# A lower bound from sets of anticommuting Pauli strings: two As–H σ bonds of arsine with the three bonds at As in one plane

Arsine (AsH₃, SMILES [AsH3]), with the three bonds at As in one plane. Bond lengths in Å: As–H2, As–H4 1.50. We keep 4 electrons in 4 atom-centred combinations of RHF/def2-SVP orbitals, and freeze the other 32. They are 1 = sp(As→H2), 2 = s(H2), 3 = sp(As→H4), 4 = s(H4). Only the Coulomb integrals (pp|qq) and the larger exchange integrals (pq|pq) are kept, and the mean field of the others is included in h. Off-diagonal elements of h that are smaller than 20 millihartree are dropped.

H = Σ h_pq E_pq + ½ Σ (pq|rs) (E_pq E_rs − δ_qr E_ps), where E_pq = a†_p↑ a_q↑ + a†_p↓ a_q↓. It is defined by these rounded integrals, in units of 5 millihartree, with h_pq = h_qp and (pq|rs) = (qp|rs) = (rs|pq). Any others are zero.
h11 = −293, h22 = −280, h33 = −293, h44 = −280, h12 = −58, h13 = −24, h24 = −7, h34 = −58
(11|11) = 101, (11|22) = 80, (11|33) = 78, (11|44) = 55, (22|22) = 157, (22|33) = 55, (22|44) = 41, (33|33) = 101, (33|44) = 80, (44|44) = 157
(13|13) = 8

Proved bounds are rounded outwards, and the gaps between them come from the printed numbers. Means, estimates and other approximate numbers below are rounded one at a time, so a list of them can miss its exact total in the last digit, and one that shows as zero may just be small. The bounds and gains that are used to compare choices come from unrounded coefficients, so a proof with rounded ones can differ from them. Choices that are combined are tuned again together, so their gains do not simply add.

The aim is to bound the lowest energy E with two up and two down electrons from below, mainly by using which terms of H anticommute.

## Pauli strings

Give each spin orbital a qubit, and write a string as its 4 up qubits, a dot and its 4 down qubits. The Jordan–Wigner mapping turns an occupation into (1 − Z)/2, and a hop a†_p a_q + a†_q a_p into (XZ…ZX + YZ…ZY)/2, running from p to q. With fixed numbers of up and down electrons, exchanging X and Y in a half that has an even number of each, as all of ours do, leaves a string's mean unchanged, and so does exchanging the two halves, in a ground state that is even or odd under reversing all spins. So we may add up the coefficients of such equivalent strings, and later use whichever of them is convenient. Then E is the mean, in that ground state, of
−632 + 33.5 ZIII·IIII + 25.5 IZII·IIII + 33.5 IIZI·IIII + 25.5 IIIZ·IIII + 40 ZZII·IIII + 35 ZIZI·IIII + 27.5 ZIIZ·IIII + 25.25 ZIII·ZIII + 40 ZIII·IZII + 39 ZIII·IIZI + 27.5 ZIII·IIIZ + 27.5 IZZI·IIII + 20.5 IZIZ·IIII + 39.25 IZII·IZII + 27.5 IZII·IIZI + 20.5 IZII·IIIZ + 40 IIZZ·IIII + 25.25 IIZI·IIZI + 40 IIZI·IIIZ + 39.25 IIIZ·IIIZ − 116 XXII·IIII − 48 XZXI·IIII − 14 IXZX·IIII − 116 IIXX·IIII + 8 XZXI·XZXI

Each string P has P² = 1, so 1 ± P = (1 ± P)²/2 is a square. Bounding every string by itself gives E ≥ −632 − 934 = −1566.

## A trial state

H is small enough to diagonalize numerically, so we use the ground state and its energy to choose a short trial state, allowing up to nine configurations and 36 determinants in all. For an upper bound, mix these configurations, where |↑↓20⟩ means a†_1↑ a†_2↓ a†_3↑ a†_3↓ acting on the vacuum, and so on:
φ1 = |↑↓↑↓⟩ − |↑↓↓↑⟩ − |↓↑↑↓⟩ + |↓↑↓↑⟩
φ2 = |20↑↓⟩ − |20↓↑⟩ + |↑↓20⟩ − |↓↑20⟩
φ3 = |↑↓02⟩ − |↓↑02⟩ + |02↑↓⟩ − |02↓↑⟩
φ4 = |2002⟩ + |0220⟩
φ5 = |2020⟩
φ6 = |0202⟩
φ7 = |2↑0↓⟩ − |2↓0↑⟩ + |0↑2↓⟩ − |0↓2↑⟩
φ8 = |2↑↓0⟩ − |2↓↑0⟩ + |↑02↓⟩ − |↓02↑⟩
φ9 = |↑20↓⟩ − |↓20↑⟩ + |0↑↓2⟩ − |0↓↑2⟩
The determinant |↑↓↑↓⟩ has the energy −293 − 280 − 293 − 280 + 80 + 78 + 55 + 55 + 41 + 80 − 8 = −765. By the Slater–Condon rules, the lower triangle of ⟨φi|H + 765|φj⟩ is
φ1: 16
φ2: −464, 180
φ3: −464, 0, 244
φ4: 0, −232, −232, 194
φ5: 0, −232, 0, 0, 91
φ6: 0, 0, −232, 0, 0, 123
φ7: 96, 0, 0, −28, 0, 0, 156
φ8: 0, 68, 0, 0, 0, 0, −232, 280
φ9: 0, 0, −68, 0, 0, 0, 232, 0, 344
Take ψ = 50 φ1 + 43 φ2 + 38 φ3 + 33 φ4 + 36 φ5 + 29 φ6 − 6 φ7 − 4 φ8 + 4 φ9. Then ⟨ψ|H + 765|ψ⟩ = −5167719 and ⟨ψ|ψ⟩ = 27759, so E ≤ −765 − 5167719/27759 ≤ −951.16.

## Using the numbers of electrons

A term c P wastes |c| + c ⟨P⟩, which we work out, like the later slacks and sums of squares, from unrounded means. In ψ, the strings with only Z waste about 541.2, because they can't all take their best signs at once, and the others waste 73.6. But the numbers of electrons are fixed, so
M↑ = ZIII·IIII + IZII·IIII + IIZI·IIII + IIIZ·IIII
is zero. So we can add ½ (M B + B M) for any B, which is the product M B without the pairs of strings that anticommute. Each string in B adds its coefficient to all its products with a single Z, so it can reduce several of them at once. We can also subtract a product (1 ± P)(1 ± P′) of commuting strings, which is a square, and wastes little if one factor nearly vanishes in ψ. We let B have a constant, each single Z and each hop with a nonzero (pq|rr), and allow every product in which P and P′ are single Z, or are ZZ that share a Z. We expect good multiples to cancel the strings whose signs are wrong for ψ, and to leave large ones with the right sign, as the next step will need those. To find the multiples, we don't use ψ, but look ahead, and tune them for a high bound together with sets of anticommuting strings of any size, with a small penalty on the products. We keep those multiples throughout, though others may suit single strings or pairs better. With multiples that were tuned numerically, together with anticommuting sets, adding
M↑ (−25.5 − 13.75 ZIII·IIII − 6.25 IZII·IIII − 21.25 IIZI·IIII − 14.25 IIIZ·IIII − 13.75 IIII·ZIII − 6.25 IIII·IZII − 21.25 IIII·IIZI − 14.25 IIII·IIIZ)
and subtracting
20(1 + ZZII·IIII)(1 + ZIII·IZII) + 4.5(1 + IIZZ·IIII)(1 + IIZI·IIIZ)
leaves the constant −712 and these strings.

| string | coefficient | mean in ψ |
| --- | --- | --- |
| ZIII·IIII | 8 | −0.05 |
| IIZI·IIII | 8 | −0.05 |
| ZIIZ·IIII | −0.5 | 0.00 |
| ZIII·ZIII | 11.5 | −0.20 |
| ZIII·IIZI | 4 | −0.01 |
| ZIII·IIIZ | −0.5 | 0.00 |
| IZII·IZII | 13 | −0.21 |
| IIZI·IIZI | 4 | −0.20 |
| IIIZ·IIIZ | 20.5 | −0.21 |
| XXII·IIII | −116 | 0.97 |
| XZXI·IIII | −48 | 0.09 |
| IXZX·IIII | −14 | −0.08 |
| IIXX·IIII | −116 | 0.97 |
| XZXI·XZXI | 8 | 0.01 |

The products waste about 0.1. Now the strings with only Z waste about 59.1 and the others 73.6, and bounding each by itself gives E ≥ −712 − 372 = −1084.

## Pairs of anticommuting strings

Two strings anticommute when the number of places at which they have different letters, neither of them I, is odd. If all the strings in A = Σ c P anticommute with each other, their cross terms cancel and A² = Σ c². So for any r ≥ √(Σ c²), r + A ≥ (r + A)²/2r ≥ 0, and the whole set costs r in place of Σ |c|. We take r to be that root, rounded up. A small term x that joins a large term z then adds only about x²/2z. So we expect a string whose mean is small to do best with a partner that is large and already has the right sign. A large string can be divided among several sets, and it is best divided in proportion to the sizes of its partners.

Searching numerically through the 33 inequivalent pairs for the best bound, and then dropping any that add little, gives these.

| set | r | slack in ψ |
| --- | --- | --- |
| 8 ZIII·IIII − 13.4 XXII·IIII | 15.61 | 2.24 |
| 11.5 ZIII·ZIII − 19.2 XXII·IIII | 22.39 | 1.46 |
| 13 IZII·IZII − 21.7 XXII·IIII | 25.3 | 1.51 |
| −48.3 XXII·IIII − 29 XZXI·IIII | 56.34 | 6.85 |
| 20.5 IIIZ·IIIZ − 34.1 IIXX·IIII | 39.79 | 2.39 |
| −14 IXZX·IIII − 23.4 IIXX·IIII | 27.27 | 5.61 |
| 8 IIZI·IIII − 13.4 IIYY·IIII | 15.61 | 2.24 |
| 4 IIZI·IIZI − 6.7 IIYY·IIII | 7.81 | 0.51 |
| −19 XZXI·IIII − 31.7 IIYY·IIII | 36.96 | 4.48 |
| 4 ZIII·IIZI − 6.7 IIII·IIYY | 7.81 | 1.28 |
| −13.4 XXII·IIII + 8 XZXI·XZXI | 15.61 | 2.65 |

That leaves, outside any set,
−0.5 ZIIZ·IIII − 0.5 ZIII·IIIZ
whose sizes add up to 1, with a slack of about 1.00 in ψ.
Hence E ≥ −712 − 15.61 − 22.39 − 25.3 − 56.34 − 39.79 − 27.27 − 15.61 − 7.81 − 36.96 − 7.81 − 15.61 − 1 = −983.5.

## Larger sets

The same square shows that the means of anticommuting strings obey the uncertainty relation Σ ⟨P⟩² ≤ 1. The bound above, with its best shares, would be reached if each string had the mean −c/r of its set, or ±1 outside any set. A larger set can help only if those means break the relation. Repeat the numerical search, with sets of any size. Its result includes seven larger sets. The table has the three with the largest r, and for comparison four random sets, cut to their three largest strings. The last column is what each would add alone to the pairs' bound (computed, not proved).

| source | strings | means that reach the bound | their sum of squares | the same sum in ψ | gain |
| --- | --- | --- | --- | --- | --- |
| the search | IIIZ·IIIZ, IXZX·IIII, IIXX·IIII | −0.51, 0.51, 0.86 | 1.26 | 0.99 | 4.8 |
| the search | ZIII·ZIII, XXII·IIII, XZXI·IIII | −0.51, 0.86, 0.51 | 1.26 | 0.99 | 4.8 |
| the search | IIZI·IIII, XZXI·IIII, IIYY·IIII | −0.51, 0.51, 0.86 | 1.26 | 0.95 | 3.4 |
| random | ZIII·IIII, XXII·IIII, XZXI·IIII | −0.51, 0.86, 0.51 | 1.26 | 0.95 | 3.6 |
| random | ZIIZ·IIII, IIXX·IIII, YZYI·XZXI | 1.00, 0.86, −0.51 | 2.00 | 0.94 | 0.5 |
| random | ZIII·IIZI, IIII·XZXI, IIII·IIYY | −0.51, 0.51, 0.86 | 1.26 | 0.95 | 1.8 |
| random | IIZI·IIZI, XZXI·IIII, IIYY·IIII | −0.51, 0.51, 0.86 | 1.26 | 0.99 | 1.8 |

In full, that search gives these sets.

| set | r | slack in ψ |
| --- | --- | --- |
| 11.5 ZIII·ZIII − 45.4 XXII·IIII − 17.6 XZXI·IIII | 50.04 | 2.10 |
| 4 ZIII·IIZI − 15.8 XXII·IIII − 6.1 XZXI·IIII | 17.41 | 1.50 |
| 13 IZII·IZII − 30.3 XXII·IIII − 5.2 IYZY·IIII | 33.38 | 1.63 |
| 20.5 IIIZ·IIIZ − 8.8 IXZX·IIII − 52.4 IIXX·IIII | 56.96 | 2.46 |
| 8 IIZI·IIII − 16.2 XZXI·IIII − 42.4 IIYY·IIII | 46.09 | 3.12 |
| 4 IIZI·IIZI − 8.1 XZXI·IIII − 21.2 IIYY·IIII | 23.05 | 0.95 |
| 8 ZIII·IIII − 24.5 XXII·IIII + 8 XZXI·XZXI | 26.99 | 2.89 |

That leaves, outside any set,
−0.5 ZIIZ·IIII − 0.5 ZIII·IIIZ
whose sizes add up to 1, with a slack of about 1.00 in ψ.
Hence E ≥ −712 − 50.04 − 17.41 − 33.38 − 56.96 − 46.09 − 23.05 − 26.99 − 1 = −966.92.

## Result

So −966.92 ≤ E ≤ −951.16 is proved for this Hamiltonian. The window is 15.76 wide (about 79 millihartree). Diagonalizing in floating point gives E ≈ −951.61, which isn't part of the proof.

# The same method for two As–H σ bonds of arsine with the three bonds at As each 24° out of plane

Arsine (AsH₃, SMILES [AsH3]), with the three bonds at As each 24° out of plane. Bond lengths in Å: As–H2, As–H4 1.50. We keep 4 electrons in 4 atom-centred combinations of RHF/def2-SVP orbitals, and freeze the other 32. They are 1 = sp(As→H2), 2 = s(H2), 3 = sp(As→H4), 4 = s(H4). Only the Coulomb integrals (pp|qq) and the larger exchange integrals (pq|pq) are kept, and the mean field of the others is included in h. Off-diagonal elements of h that are smaller than 20 millihartree are dropped.

H = Σ h_pq E_pq + ½ Σ (pq|rs) (E_pq E_rs − δ_qr E_ps), where E_pq = a†_p↑ a_q↑ + a†_p↓ a_q↓. It is defined by these rounded integrals, in units of 5 millihartree, with h_pq = h_qp and (pq|rs) = (qp|rs) = (rs|pq). Any others are zero.
h11 = −280, h22 = −285, h33 = −280, h44 = −285, h12 = −56, h13 = −11, h14 = −8, h23 = −8, h34 = −56
(11|11) = 95, (11|22) = 78, (11|33) = 80, (11|44) = 58, (22|22) = 157, (22|33) = 58, (22|44) = 43, (33|33) = 95, (33|44) = 78, (44|44) = 157
(13|13) = 9

The aim is to bound the lowest energy E with two up and two down electrons from below, mainly by using which terms of H anticommute.

## Pauli strings

Give each spin orbital a qubit, and write a string as its 4 up qubits, a dot and its 4 down qubits. With fixed numbers of up and down electrons, exchanging X and Y in a half that has an even number of each, as all of ours do, leaves a string's mean unchanged, and so does exchanging the two halves, in a ground state that is even or odd under reversing all spins. So we may add up the coefficients of such equivalent strings, and later use whichever of them is convenient. Then E is the mean, in that ground state, of
−613.5 + 21 ZIII·IIII + 27.5 IZII·IIII + 21 IIZI·IIII + 27.5 IIIZ·IIII + 39 ZZII·IIII + 35.5 ZIZI·IIII + 29 ZIIZ·IIII + 23.75 ZIII·ZIII + 39 ZIII·IZII + 40 ZIII·IIZI + 29 ZIII·IIIZ + 29 IZZI·IIII + 21.5 IZIZ·IIII + 39.25 IZII·IZII + 29 IZII·IIZI + 21.5 IZII·IIIZ + 39 IIZZ·IIII + 23.75 IIZI·IIZI + 39 IIZI·IIIZ + 39.25 IIIZ·IIIZ − 112 XXII·IIII − 22 XZXI·IIII − 16 XZZX·IIII − 16 IXXI·IIII − 112 IIXX·IIII + 9 XZXI·XZXI

Bounding every string by itself gives E ≥ −613.5 − 900.5 = −1514.

## A trial state

H is small enough to diagonalize numerically, so we use the ground state and its energy to choose a short trial state, allowing up to nine configurations and 36 determinants in all. For an upper bound, mix these configurations, where |↑↓02⟩ means a†_1↑ a†_2↓ a†_4↑ a†_4↓ acting on the vacuum, and so on:
φ1 = |↑↓↑↓⟩ − |↑↓↓↑⟩ − |↓↑↑↓⟩ + |↓↑↓↑⟩
φ2 = |↑↓02⟩ − |↓↑02⟩ + |02↑↓⟩ − |02↓↑⟩
φ3 = |20↑↓⟩ − |20↓↑⟩ + |↑↓20⟩ − |↓↑20⟩
φ4 = |2002⟩ + |0220⟩
φ5 = |0202⟩
φ6 = |2020⟩
φ7 = |2↑0↓⟩ − |2↓0↑⟩ + |0↑2↓⟩ − |0↓2↑⟩
φ8 = |2↑↓0⟩ − |2↓↑0⟩ + |↑02↓⟩ − |↓02↑⟩
φ9 = |↑20↓⟩ − |↓20↑⟩ + |0↑↓2⟩ − |0↓↑2⟩
The determinant |↑↓↑↓⟩ has the energy −280 − 285 − 280 − 285 + 78 + 80 + 58 + 58 + 43 + 78 − 9 = −744. By the Slater–Condon rules, the lower triangle of ⟨φi|H + 744|φj⟩ is
φ1: 18
φ2: −448, 184
φ3: −448, 0, 236
φ4: 0, −224, −224, 196
φ5: 0, −224, 0, 0, 90
φ6: 0, 0, −224, 0, 0, 116
φ7: 44, 32, −32, 0, 0, 0, 132
φ8: 32, 0, 44, 0, 0, −32, −224, 316
φ9: 32, −44, 0, 0, −32, 0, 224, 0, 264
Take ψ = 20 φ1 + 17 φ2 + 15 φ3 + 13 φ4 + 14 φ5 + 12 φ6 − 2 φ7 − φ8 + φ9. Then ⟨ψ|H + 744|ψ⟩ = −773532 and ⟨ψ|ψ⟩ = 4358, so E ≤ −744 − 773532/4358 ≤ −921.49.

## Using the numbers of electrons

A term c P wastes |c| + c ⟨P⟩, which we work out, like the later slacks and sums of squares, from unrounded means. In ψ, the strings with only Z waste about 524.7, because they can't all take their best signs at once, and the others waste 67.8. But the numbers of electrons are fixed, so
M↑ = ZIII·IIII + IZII·IIII + IIZI·IIII + IIIZ·IIII
is zero. So we can add ½ (M B + B M) for any B, which is the product M B without the pairs of strings that anticommute. With multiples that were tuned numerically, together with anticommuting sets, adding
M↑ (−27.5 − 17.75 ZIII·IIII − 11 IZII·IIII − 17.75 IIZI·IIII − 10.5 IIIZ·IIII − 18.75 IIII·ZIII − 11.25 IIII·IZII − 17.75 IIII·IIZI − 10.25 IIII·IIIZ)
and subtracting
10.25(1 + ZZII·IIII)(1 + ZIII·IZII) + 10.75(1 + IIZZ·IIII)(1 + IIZI·IIIZ)
leaves the constant −691.5 and these strings.

| string | coefficient | mean in ψ |
| --- | --- | --- |
| ZIII·IIII | −6.5 | 0.04 |
| IIZI·IIII | −6.5 | 0.04 |
| ZIIZ·IIII | 0.75 | 0.00 |
| ZIII·ZIII | 5 | −0.21 |
| ZIII·IZII | −1.25 | 0.21 |
| ZIII·IIZI | 3.5 | 0.00 |
| IZZI·IIII | 0.25 | 0.00 |
| IZII·IZII | 17.75 | −0.22 |
| IIZI·IIZI | 6 | −0.21 |
| IIZI·IIIZ | 0.25 | 0.21 |
| IIIZ·IIIZ | 18.25 | −0.22 |
| XXII·IIII | −112 | 0.97 |
| XZXI·IIII | −22 | 0.07 |
| XZZX·IIII | −16 | 0.00 |
| IXXI·IIII | −16 | 0.00 |
| IIXX·IIII | −112 | 0.97 |
| XZXI·XZXI | 9 | 0.00 |

The products waste about 0.0. Now the strings with only Z waste about 55.2 and the others 67.8, and bounding each by itself gives E ≥ −691.5 − 353 = −1044.5.

## Pairs of anticommuting strings

Searching numerically through the 53 inequivalent pairs for the best bound, and then dropping any that add little, gives these.

| set | r | slack in ψ |
| --- | --- | --- |
| −6.5 ZIII·IIII − 10.6 XXII·IIII | 12.44 | 1.87 |
| 5 ZIII·ZIII − 8.2 XXII·IIII | 9.61 | 0.60 |
| −1.25 ZIII·IZII − 2 XXII·IIII | 2.36 | 0.15 |
| 17.75 IZII·IZII − 29 XXII·IIII | 34.01 | 2.00 |
| −36 XXII·IIII − 22 XZXI·IIII | 42.2 | 5.75 |
| 18.25 IIIZ·IIIZ − 34.6 IIXX·IIII | 39.12 | 1.56 |
| −6.5 IIZI·IIII − 12.3 IIYY·IIII | 13.92 | 1.70 |
| 6 IIZI·IIZI − 11.3 IIYY·IIII | 12.8 | 0.57 |
| −26.2 IIII·XXII − 16 IIII·IYYI | 30.7 | 5.19 |
| −16 IIII·XZZX − 30.2 IIII·IIXX | 34.18 | 4.78 |
| 3.5 ZIII·IIZI − 6.6 IIII·IIYY | 7.48 | 1.05 |
| −17 IIYY·IIII + 9 XZXI·XZXI | 19.24 | 2.75 |

That leaves, outside any set,
0.75 ZIIZ·IIII + 0.25 IZZI·IIII + 0.25 IIZI·IIIZ
whose sizes add up to 1.25, with a slack of about 1.30 in ψ.
Hence E ≥ −691.5 − 12.44 − 9.61 − 2.36 − 34.01 − 42.2 − 39.12 − 13.92 − 12.8 − 30.7 − 34.18 − 7.48 − 19.24 − 1.25 = −950.81.

## Larger sets

Repeat the numerical search, with sets of any size. Its result includes eight larger sets. The table has the three with the largest r, and for comparison four random sets, cut to their three largest strings. The last column is what each would add alone to the pairs' bound (computed, not proved).

| source | strings | means that reach the bound | their sum of squares | the same sum in ψ | gain |
| --- | --- | --- | --- | --- | --- |
| the search | IIIZ·IIIZ, XZZX·IIII, IIXX·IIII | −0.47, 0.47, 0.88 | 1.22 | 0.99 | 4.3 |
| the search | IZII·IZII, XXII·IIII, IYYI·IIII | −0.52, 0.85, 0.52 | 1.27 | 0.99 | 4.9 |
| the search | IIZI·IIZI, XZXI·IIII, IXXI·IIII, IIYY·IIII | −0.47, 0.52, 0.52, 0.88 | 1.54 | 0.99 | 4.7 |
| random | IIZI·IIIZ, IIII·IIXX, XZXI·YZYI | −1.00, 0.88, −0.47 | 2.00 | 0.99 | 0.2 |
| random | XXII·IIII, XZXI·IIII, XZZX·IIII | 0.85, 0.52, 0.47 | 1.22 | 0.95 | 3.9 |
| random | XXII·IIII, XZZX·IIII, XZXI·XZXI | 0.85, 0.47, −0.47 | 1.17 | 0.94 | 0.5 |
| random | IXXI·IIII, IIYY·IIII, XZXI·XZXI | 0.52, 0.88, −0.47 | 1.27 | 0.94 | 3.0 |

In full, that search gives these sets.

| set | r | slack in ψ |
| --- | --- | --- |
| 5 ZIII·ZIII − 21.7 XXII·IIII − 6.3 XZXI·IIII − 3 XZZX·IIII | 23.34 | 0.78 |
| −1.25 ZIII·IZII − 5.4 XXII·IIII − 1.6 XZXI·IIII − 0.7 XZZX·IIII | 5.82 | 0.20 |
| 3.5 ZIII·IIZI − 15.2 XXII·IIII − 4.4 XZXI·IIII − 2.1 XZZX·IIII | 16.35 | 1.27 |
| 17.75 IZII·IZII − 48.7 XXII·IIII − 7.3 IYYI·IIII | 52.35 | 1.17 |
| 18.25 IIIZ·IIIZ − 7.3 XZZX·IIII − 53.6 IIXX·IIII | 57.1 | 1.05 |
| 6 IIZI·IIZI − 9.7 XZXI·IIII − 5.1 IXXI·IIII − 34.3 IIYY·IIII | 36.51 | 1.27 |
| −6.5 ZIII·IIII − 21 XXII·IIII − 2.9 XZZX·IIII + 4.2 XZXI·XZXI | 22.57 | 1.90 |
| −6.5 IIZI·IIII − 3.6 IXXI·IIII − 24.1 IIYY·IIII + 4.8 XZXI·XZXI | 25.68 | 1.99 |

That leaves, outside any set,
0.75 ZIIZ·IIII + 0.25 IZZI·IIII + 0.25 IIZI·IIIZ
whose sizes add up to 1.25, with a slack of about 1.30 in ψ.
Hence E ≥ −691.5 − 23.34 − 5.82 − 16.35 − 52.35 − 57.1 − 36.51 − 22.57 − 25.68 − 1.25 = −932.47.

## Result

So −932.47 ≤ E ≤ −921.49 is proved for this Hamiltonian. The window is 10.98 wide (about 55 millihartree). Diagonalizing in floating point gives E ≈ −921.94, which isn't part of the proof.

# The same method for two As–H σ bonds of arsine with the three bonds at As each 40° out of plane

Arsine (AsH₃, SMILES [AsH3]), with the three bonds at As each 40° out of plane. Bond lengths in Å: As–H2, As–H4 1.50. We keep 4 electrons in 4 atom-centred combinations of RHF/def2-SVP orbitals, and freeze the other 32. They are 1 = sp(As→H2), 2 = s(H2), 3 = sp(As→H4), 4 = s(H4). Only the Coulomb integrals (pp|qq) and the larger exchange integrals (pq|pq) are kept, and the mean field of the others is included in h. Off-diagonal elements of h that are smaller than 20 millihartree are dropped.

H = Σ h_pq E_pq + ½ Σ (pq|rs) (E_pq E_rs − δ_qr E_ps), where E_pq = a†_p↑ a_q↑ + a†_p↓ a_q↓. It is defined by these rounded integrals, in units of 5 millihartree, with h_pq = h_qp and (pq|rs) = (qp|rs) = (rs|pq). Any others are zero.
h11 = −275, h22 = −288, h33 = −275, h44 = −288, h12 = −54, h14 = −16, h23 = −16, h34 = −54
(11|11) = 93, (11|22) = 76, (11|33) = 79, (11|44) = 59, (22|22) = 156, (22|33) = 59, (22|44) = 50, (33|33) = 93, (33|44) = 76, (44|44) = 156
(13|13) = 8

The aim is to bound the lowest energy E with two up and two down electrons from below, mainly by using which terms of H anticommute.

## Pauli strings

Give each spin orbital a qubit, and write a string as its 4 up qubits, a dot and its 4 down qubits. With fixed numbers of up and down electrons, exchanging X and Y in a half that has an even number of each, as all of ours do, leaves a string's mean unchanged, and so does exchanging the two halves, in a ground state that is even or odd under reversing all spins. So we may add up the coefficients of such equivalent strings, and later use whichever of them is convenient. Then E is the mean, in that ground state, of
−606.5 + 18.5 ZIII·IIII + 25 IZII·IIII + 18.5 IIZI·IIII + 25 IIIZ·IIII + 38 ZZII·IIII + 35.5 ZIZI·IIII + 29.5 ZIIZ·IIII + 23.25 ZIII·ZIII + 38 ZIII·IZII + 39.5 ZIII·IIZI + 29.5 ZIII·IIIZ + 29.5 IZZI·IIII + 25 IZIZ·IIII + 39 IZII·IZII + 29.5 IZII·IIZI + 25 IZII·IIIZ + 38 IIZZ·IIII + 23.25 IIZI·IIZI + 38 IIZI·IIIZ + 39 IIIZ·IIIZ − 108 XXII·IIII − 32 XZZX·IIII − 32 IXXI·IIII − 108 IIXX·IIII + 8 XZXI·XZXI

Bounding every string by itself gives E ≥ −606.5 − 894.5 = −1501.

## A trial state

H is small enough to diagonalize numerically, so we use the ground state and its energy to choose a short trial state, allowing up to nine configurations and 36 determinants in all. For an upper bound, mix these configurations, where |02↑↓⟩ means a†_2↑ a†_2↓ a†_3↑ a†_4↓ acting on the vacuum, and so on:
φ1 = |↑↓↑↓⟩ − |↑↓↓↑⟩ − |↓↑↑↓⟩ + |↓↑↓↑⟩
φ2 = |↑↓02⟩ − |↓↑02⟩ + |02↑↓⟩ − |02↓↑⟩
φ3 = |20↑↓⟩ − |20↓↑⟩ + |↑↓20⟩ − |↓↑20⟩
φ4 = |2002⟩ + |0220⟩
φ5 = |0202⟩
φ6 = |2020⟩
The determinant |↑↓↑↓⟩ has the energy −275 − 288 − 275 − 288 + 76 + 79 + 59 + 59 + 50 + 76 − 8 = −735. By the Slater–Condon rules, the lower triangle of ⟨φi|H + 735|φj⟩ is
φ1: 16
φ2: −432, 184
φ3: −432, 0, 236
φ4: 0, −216, −216, 188
φ5: 0, −216, 0, 0, 95
φ6: 0, 0, −216, 0, 0, 121
Take ψ = 20 φ1 + 17 φ2 + 15 φ3 + 13 φ4 + 14 φ5 + 11 φ6. Then ⟨ψ|H + 735|ψ⟩ = −729059 and ⟨ψ|ψ⟩ = 4311, so E ≤ −735 − 729059/4311 ≤ −904.11.

## Using the numbers of electrons

A term c P wastes |c| + c ⟨P⟩, which we work out, like the later slacks and sums of squares, from unrounded means. In ψ, the strings with only Z waste about 519.2, because they can't all take their best signs at once, and the others waste 77.7. But the numbers of electrons are fixed, so
M↑ = ZIII·IIII + IZII·IIII + IIZI·IIII + IIIZ·IIII
is zero. So we can add ½ (M B + B M) for any B, which is the product M B without the pairs of strings that anticommute. With multiples that were tuned numerically, together with anticommuting sets, adding
M↑ (−25 − 17 ZIII·IIII − 12.5 IZII·IIII − 17 IIZI·IIII − 12.5 IIIZ·IIII − 19.5 IIII·ZIII − 12.75 IIII·IZII − 20 IIII·IIZI − 12.25 IIII·IIIZ)
and subtracting
0.75(1 + ZZII·IIII)(1 + ZIII·ZIII) + 4.75(1 + ZZII·IIII)(1 + ZIII·IZII) + (1 + IIZZ·IIII)(1 + IIZI·IIZI) + 4.75(1 + IIZZ·IIII)(1 + IIZI·IIIZ)
leaves the constant −676.75 and these strings.

| string | coefficient | mean in ψ |
| --- | --- | --- |
| ZIII·IIII | −6.5 | 0.05 |
| IIZI·IIII | −6.5 | 0.05 |
| ZZII·IIII | 3 | −1.00 |
| ZIZI·IIII | 1.5 | 0.00 |
| ZIII·ZIII | 3 | −0.22 |
| ZIII·IZII | 0.25 | 0.22 |
| ZIII·IIIZ | −2.25 | 0.00 |
| IZII·IZII | 21.5 | −0.22 |
| IZII·IIZI | −3.25 | 0.00 |
| IIZZ·IIII | 2.75 | −1.00 |
| IIZI·IIZI | 2.25 | −0.22 |
| IIIZ·IIIZ | 22 | −0.22 |
| XXII·IIII | −108 | 0.97 |
| XZZX·IIII | −32 | 0.00 |
| IXXI·IIII | −32 | 0.00 |
| IIXX·IIII | −108 | 0.97 |
| XZXI·XZXI | 8 | 0.00 |

The products waste about 0.0. Now the strings with only Z waste about 57.7 and the others 77.7, and bounding each by itself gives E ≥ −676.75 − 362.75 = −1039.5.

## Pairs of anticommuting strings

Searching numerically through the 44 inequivalent pairs for the best bound, and then dropping any that add little, gives these.

| set | r | slack in ψ |
| --- | --- | --- |
| −6.5 ZIII·IIII − 10.2 XXII·IIII | 12.1 | 1.86 |
| 3 ZIII·ZIII − 4.7 XXII·IIII | 5.58 | 0.35 |
| 21.5 IZII·IZII − 33.8 XXII·IIII | 40.06 | 2.43 |
| −50.4 XXII·IIII − 32 XZZX·IIII | 59.71 | 10.63 |
| −8.9 XXII·IIII − 5.7 IYYI·IIII | 10.57 | 1.90 |
| 22 IIIZ·IIIZ − 34.6 IIXX·IIII | 41.01 | 2.49 |
| −6.5 IIZI·IIII − 10.2 IIYY·IIII | 12.1 | 1.86 |
| 2.25 IIZI·IIZI − 3.5 IIYY·IIII | 4.17 | 0.27 |
| −26.3 IXXI·IIII − 41.5 IIYY·IIII | 49.14 | 8.73 |
| −2.25 ZIII·IIIZ − 3.5 IIII·IIXX | 4.17 | 0.75 |
| −3.25 IZII·IIZI − 5.1 IIII·IIYY | 6.05 | 1.07 |
| 3 ZZII·IIII + 1.9 XZXI·XZXI | 3.56 | 0.56 |
| −9.6 IIYY·IIII + 6.1 XZXI·XZXI | 11.38 | 2.03 |

That leaves, outside any set,
1.5 ZIZI·IIII + 0.25 ZIII·IZII + 2.75 IIZZ·IIII
whose sizes add up to 4.5, with a slack of about 1.80 in ψ.
Hence E ≥ −676.75 − 12.1 − 5.58 − 40.06 − 59.71 − 10.57 − 41.01 − 12.1 − 4.17 − 49.14 − 4.17 − 6.05 − 3.56 − 11.38 − 4.5 = −940.85.

## Larger sets

Repeat the numerical search, with sets of any size. Its result includes ten larger sets. The table has the three with the largest r, and for comparison four random sets, cut to their three largest strings. The last column is what each would add alone to the pairs' bound (computed, not proved).

| source | strings | means that reach the bound | their sum of squares | the same sum in ψ | gain |
| --- | --- | --- | --- | --- | --- |
| the search | IIIZ·IIIZ, XZZX·IIII, IIXX·IIII | −0.54, 0.54, 0.84 | 1.29 | 1.00 | 7.8 |
| the search | IZII·IZII, XXII·IIII, IYYI·IIII | −0.54, 0.84, 0.54 | 1.29 | 1.00 | 6.1 |
| the search | ZIII·IIII, XXII·IIII, XZZX·IIII, XZXI·XZXI | 0.54, 0.84, 0.54, −0.54 | 1.58 | 0.95 | 6.3 |
| random | ZZII·IIII, XZZX·IIII, XZXI·XZXI | −0.84, 0.54, −0.54 | 1.29 | 1.00 | 0.6 |
| random | ZIII·IIIZ, IIII·XZZX, XZXI·XZXI | 0.54, 0.54, −0.54 | 0.86 | 0.00 | 0.0 |
| random | IIZI·IIZI, IXXI·IIII, IIYY·IIII | −0.54, 0.54, 0.84 | 1.29 | 1.00 | 1.2 |
| random | IXXI·IIII, IIYY·IIII, XZXI·XZXI | 0.54, 0.84, −0.54 | 1.29 | 0.95 | 3.2 |

In full, that search gives these sets.

| set | r | slack in ψ |
| --- | --- | --- |
| 3 ZIII·ZIII − 9.5 XXII·IIII − 2.8 XZZX·IIII | 10.35 | 0.44 |
| 21.5 IZII·IZII − 68.5 XXII·IIII − 19.8 IYYI·IIII | 74.48 | 3.06 |
| 22 IIIZ·IIIZ − 19.8 XZZX·IIII − 68.4 IIXX·IIII | 74.53 | 3.10 |
| 2.25 IIZI·IIZI − 2 IXXI·IIII − 7 IIYY·IIII | 7.62 | 0.31 |
| 3 ZZII·IIII − 0.8 XZZX·IIII + 0.3 XZXI·XZXI | 3.12 | 0.12 |
| −6.5 ZIII·IIII − 22.3 XXII·IIII − 6.4 XZZX·IIII + 2.6 XZXI·XZXI | 24.24 | 2.22 |
| −2.25 ZIII·IIIZ − 7.7 XXII·IIII − 2.2 XZZX·IIII + 0.9 XZXI·XZXI | 8.37 | 0.86 |
| 2.75 IIZZ·IIII − 0.8 IXXI·IIII + 0.3 XZXI·XZXI | 2.88 | 0.13 |
| −6.5 IIZI·IIII − 6.3 IXXI·IIII − 21.7 IIYY·IIII + 2.6 XZXI·XZXI | 23.66 | 2.22 |
| −3.25 IZII·IIZI − 3.1 IIII·IXXI − 10.9 IIII·IIYY + 1.3 XZXI·XZXI | 11.87 | 1.24 |

That leaves, outside any set,
1.5 ZIZI·IIII + 0.25 ZIII·IZII
whose sizes add up to 1.75, with a slack of about 1.80 in ψ.
Hence E ≥ −676.75 − 10.35 − 74.48 − 74.53 − 7.62 − 3.12 − 24.24 − 8.37 − 2.88 − 23.66 − 11.87 − 1.75 = −919.62.

## Result

So −919.62 ≤ E ≤ −904.11 is proved for this Hamiltonian. The window is 15.51 wide (about 78 millihartree). Diagonalizing in floating point gives E ≈ −904.44, which isn't part of the proof.